A copper complex with 11 nuclei, in a field

An electron spin 1/2 has H = 700 Sᶻ + Σ A S·I (model values, MHz) with 1 × ⁶³Cu (I = 3/2, A = 50), 4 × ³¹P (I = 1/2, A = 40), 4 × ¹⁴N (I = 1, A = 30), 1 × ³⁵Cl (I = 3/2, A = −20) and 1 × ³⁵Cl (I = 3/2, A = −24). Bound the lowest energy E at M = Sᶻ + Σ Iᶻ = −4, 0 and 8.

Bounds are rounded outwards (lower ones down, upper ones up), and the pieces' minima and the coefficients in Hψ/ψ are rounded down. Gains and percentages come from the printed bounds.

A star of bonds has no sign problem, so by Perron–Frobenius each group's total spin K is maximal in the lowest state, K = (3/2, 2, 4, 3/2, 3/2). Give each a piece A S·K + βSᶻ − μm, with m = Sᶻ + Kᶻ. These sum to H − μM if Σβ = 700 + 4μ, and then E ≥ μM + the sum of their minima. Their lower Breit–Rabi levels are −A/4 − μm − ½√(A²(K+½)² + 2Aβm + β²), or AK/2 ± β/2 − μm in the stretched states m = ±(K+½). With μ = 0, β = (264, 232, 204, 0, 0) gives E ≥ −175.362 − 161.381 − 167.720 − 15.000 − 18.000 = −537.463 at every M.

Barta's bound is E ≥ min Hψ/ψ for any ψ > 0, with the off-diagonal elements made negative. View a group as 2K qubits with n up, and take ψ = Π zⁿ. To the diagonal energy, flip-flops add −Σ|A|z(2K − n)/2 with the electron up, and −Σ|A|n/(2z) with it down.

M = −4. The basis state Sᶻ = −1/2, Kᶻ = (3/2, 2, −4, −3/2, −3/2) gives E ≤ −(700 + 50×3/2 + 40×2 − 30×4 + 20×3/2 + 24×3/2)/2 = −400.5. With μ = −18.5 the minima are:
  A = 50, β = 143, at m = 1: −12.5 + 18.5 − ½√(100² + 14300 + 143²) ≥ −99.770
  A = 40, β = 237, at m = −1/2: −10 − 9.25 − ½√(100² − 9480 + 237²) ≥ −138.298
  A = 30, β = 324, at m = −5/2: −7.5 − 46.25 − ½√(135² − 48600 + 324²) ≥ −190.316
  A = −20, β = −38, at m = −1: 5 − 18.5 − ½√(40² − 1520 + 38²) ≥ −33.020
  A = −24, β = −40, at m = −2 (stretched): −18 + 20 − 37 ≥ −35.000
So E ≥ −99.770 − 138.298 − 190.316 − 33.020 − 35.000 + 74 = −422.404. With z = (3.4, 2.9, 1.2, 1, 1), Hψ/ψ is at least:
  electron up, Σn = 6: −451.5 + 110n₁ + 78n₂ + 33n₃, least at (0, 0, 0, 3, 3): −451.5
  electron down, Σn = 7: −245.5 − 32.353n₁ − 26.897n₂ − 27.5n₃, least at (3, 0, 4, 0, 0): −452.559
So E ≥ −452.559 by Barta. Diagonalizing 370 states certifies [−411.235, −411.234], with ⟨Kᶻ⟩ ≈ (1.07, 0.75, −2.37, −1.49, −1.49).

M = 0. The basis state Sᶻ = −1/2, Kᶻ = (3/2, 2, 0, −3/2, −3/2) gives E ≤ −(700 + 50×3/2 + 40×2 + 20×3/2 + 24×3/2)/2 = −460.5. With μ = −14 the minima are:
  A = 50, β = 190, at m = 1: −12.5 + 14 − ½√(100² + 19000 + 190²) ≥ −126.074
  A = 40, β = 161, at m = 3/2: −10 + 21 − ½√(100² + 19320 + 161²) ≥ −106.518
  A = 30, β = 357, at m = 1/2: −7.5 + 7 − ½√(135² + 10710 + 357²) ≥ −198.228
  A = −20, β = −31, at m = −2 (stretched): −15 + 15.5 − 28 ≥ −27.500
  A = −24, β = −33, at m = −2 (stretched): −18 + 16.5 − 28 ≥ −29.500
So E ≥ −126.074 − 106.518 − 198.228 − 27.500 − 29.500 = −487.82. With z = (3.5, 3.5, 3.5, 1, 1), Hψ/ψ is at least:
  electron up, Σn = 10: −783 + 112.5n₁ + 90n₂ + 67.5n₃, least at (0, 0, 4, 3, 3): −513
  electron down, Σn = 11: −245.5 − 32.143n₁ − 25.715n₂ − 19.286n₃, least at (3, 4, 4, 0, 0): −521.933
So E ≥ −521.933 by Barta. Diagonalizing 600 states certifies [−473.275, −473.274], with ⟨Kᶻ⟩ ≈ (1.32, 1.56, 0.58, −1.49, −1.49).

M = 8. The basis state Sᶻ = −1/2, Kᶻ = (3/2, 2, 4, 3/2, −1/2) gives E ≤ −(700 + 50×3/2 + 40×2 + 30×4 − 20×3/2 + 24×1/2)/2 = −478.5. With μ = 10.3 the minima are:
  A = 50, β = 199.2, at m = 1: −12.5 − 10.3 − ½√(100² + 19920 + 199.2²) ≥ −154.710
  A = 40, β = 171, at m = 3/2: −10 − 15.45 − ½√(100² + 20520 + 171²) ≥ −147.681
  A = 30, β = 138, at m = 7/2: −7.5 − 36.05 − ½√(135² + 28980 + 138²) ≥ −172.245
  A = −20, β = 114, at m = 0: 5 − ½√(40² + 114²) ≥ −55.407
  A = −24, β = 119, at m = −1: 6 + 10.3 − ½√(48² + 5712 + 119²) ≥ −58.160
So E ≥ −154.710 − 147.681 − 172.245 − 55.407 − 58.160 + 82.4 = −505.803. With z = (11.69, 14.87, 20.16, 32.74, 27.45), Hψ/ψ is at least:
  electron up, Σn = 18: −6210.45 + 317.25n₁ + 317.4n₂ + 317.4n₃ + 317.4n₄ + 317.4n₅, least at (3, 4, 8, 3, 0): −497.7
  electron down, Σn = 19: −245.5 − 27.139n₁ − 21.345n₂ − 15.745n₃ + 9.694n₄ + 11.562n₅, least at (3, 4, 8, 3, 1): −497.613
So E ≥ −497.7 by Barta. Diagonalizing 50 states certifies [−485.1231, −485.1230], with ⟨Kᶻ⟩ ≈ (1.50, 2.00, 3.99, 1.42, −0.41).

Each bound's distance from the upper end of E's enclosure, relative to that end's gain below the basis state. The last two bounds optimize a log ψ that is quadratic in the n's:
M | gain | pieces | Barta | quadratic, lower | quadratic, upper
−4 | 10.734 | 104% | 385% | −412.66 (13%) | −411.192 (0.39%)
0 | 12.774 | 114% | 381% | −475.21 (15%) | −473.238 (0.28%)
8 | 6.623 | 312% | 190% | −485.81 (10%) | −485.1173 (0.086%)